Four spin-½ fermions on a ring with a barrier

Four spin-½ fermions (ħ = m = 1) move in the continuum on a ring of circumference 16, with −8 ≤ x ≤ 8, in the potential v(x) = 0.2χ[−0.25, 0.25], where χ is 1 on its interval and 0 elsewhere. They have the softened dipolar repulsion w(r) = 2/(r² + 0.5625)^(3/2) along the chord r = (16/π)|sin(πΔx/16)|. E is the lowest singlet without flux. What does a flux Φ of half a quantum do?

Bounds, including those on w and one-particle levels, are rounded outwards (lower ones down, upper ones up). Gaps come from the printed numbers.

The lowest one-particle levels are:
Φ | orbital | free wavenumber | energy to first order in v | certified at least
0 | 1 | 0 | 0 + 0.006 | 0.004
0 | 2, 3 | ±(1/8)π | 0.077 + 0.006 ± 0.006 | 0.077, 0.089
0 | 4, 5 | ±(1/4)π | 0.308 + 0.006 ± 0.006 | 0.308, 0.320
½ | 1, 2 | ±(1/16)π | 0.019 + 0.006 ± 0.006 | 0.019, 0.030
½ | 3, 4 | ±(3/16)π | 0.173 + 0.006 ± 0.006 | 0.173, 0.185
Dropping w gives E ≥ 2 × 0.004 + 2 × 0.077 = 0.162, and w ≥ w(16/π) ≥ 0.014 for each of six pairs raises that to 0.246.

A preliminary trial state gives E ≤ 0.9. Bazley's inequality w ≥ P[P(w + c)⁻¹P]⁻¹P − c holds for any projection P and shift c > 0. If P keeps the orbital products with energy under the cutoff 0.9 + 6c, all others stay at or above 0.9, and a finite matrix gives the bound. Projected singly, the pairs in the orbitals (1,1,2,2), even or odd under exchange, would trade means for harmonic means:
pair | number | ⟨w⟩ | 1/⟨1/(w + 0.05)⟩ − 0.05
(1,1) even | 1 | 0.468 | 0.059
(1,2) odd | 3 | 0.462 − 0.420 ≈ 0.042 | 0.026
(1,2) even | 1 | 0.462 + 0.420 ≈ 0.882 | 0.137
(2,2) even | 1 | 0.627 | 0.063
First order is about 0.162 + 0.468 + 3 × 0.042 + 0.882 + 0.627 ≈ 2.265. The cutoff 1.2 keeps 100 singlets and gives 0.737. The best trial state's main configurations in the first eight orbitals have these uncertified weights.
orbitals | energy | in that matrix's lowest state | in the best trial state
(2,2,3,3) | 2 × 0.077 + 2 × 0.089 = 0.332 | 0.3367 | 0.2902
(1,1,3,3) | 2 × 0.004 + 2 × 0.089 = 0.186 | 0.1493 | 0.1259
(1,1,2,2) | 2 × 0.004 + 2 × 0.077 = 0.162 | 0.1356 | 0.1176
(1,2,3,4) | 0.004 + 0.077 + 0.089 + 0.308 = 0.478 | 0.1183 | 0.1127
(1,1,4,4) | 2 × 0.004 + 2 × 0.308 = 0.624 | 0.0629 | 0.0848
(1,1,5,5) | 2 × 0.004 + 2 × 0.320 = 0.648 | 0.0487 | 0.0677
(1,2,2,5) | 0.004 + 2 × 0.077 + 0.320 = 0.478 | 0.0551 | 0.0522
all others | – | 0.0934 | 0.1489

Rayleigh–Ritz gives upper bounds, and gaps are relative to w's effect, 0.666.
c | cutoff | states | lower | upper | gap | time
0.05 | 1.2 | 100 | 0.73 | 0.90 | 26% | 0.15 s
0.2 | 2.1 | 295 | 0.796 | 0.837 | 6.2% | 0.26 s
0.5 | 3.9 | 1035 | 0.815 | 0.828 | 2.0% | 1.3 s
At the fixed cutoff 2.1, c = 0.01 gives 0.773, c = 0.1 gives 0.788, c = 0.2 gives 0.796 and c = 0.22 gives only the omitted states' 2.1 − 6 × 0.22 = 0.78. Altogether 0.815 ≤ E ≤ 0.828.

The same method encloses the other states.
state | bound without w | main orbitals and weight | lower | upper | minus E
lowest triplet at Φ = 0 | 0.174 | (1,1,2,3), 52% | 0.8135 | 0.8212 | [−0.0145, 0.0062]
lowest quintet at Φ = 0 | 0.478 | (1,2,3,4), 95% | 0.8945 | 0.8980 | [0.0665, 0.0830]
lowest singlet at Φ = ½ | 0.098 | (1,1,2,2), 48% | 0.8107 | 0.8158 | [−0.0173, 0.0008]
lowest triplet at Φ = ½ | 0.241 | (1,2,2,3), 24% | 0.833 | 0.847 | [0.005, 0.032]
lowest quintet at Φ = ½ | 0.407 | (1,2,3,4), 95% | 0.8262 | 0.8298 | [−0.0018, 0.0148]
These enclosures do not resolve the ground state's shift. The ground state is a triplet or singlet at Φ = 0 and a singlet at Φ = ½.

Other repulsions give:
w | ground state at Φ = 0 | at Φ = ½ | shift
0.2/(r² + 0.5625)^(3/2) | triplet [0.300, 0.311] | singlet [0.246, 0.260] | [−0.065, −0.040]
0.5/(r² + 0.5625)^(3/2) | triplet [0.429, 0.452] | singlet [0.392, 0.422] | [−0.060, −0.007]
1/(r² + 0.5625)^(3/2) | triplet or singlet [0.581, 0.607] | singlet [0.564, 0.592] | [−0.043, 0.011]
3/(r² + 0.5625)^(3/2) | triplet or singlet [0.984, 1.007] | singlet or quintet or triplet [0.992, 1.0015] | [−0.0150, 0.0175]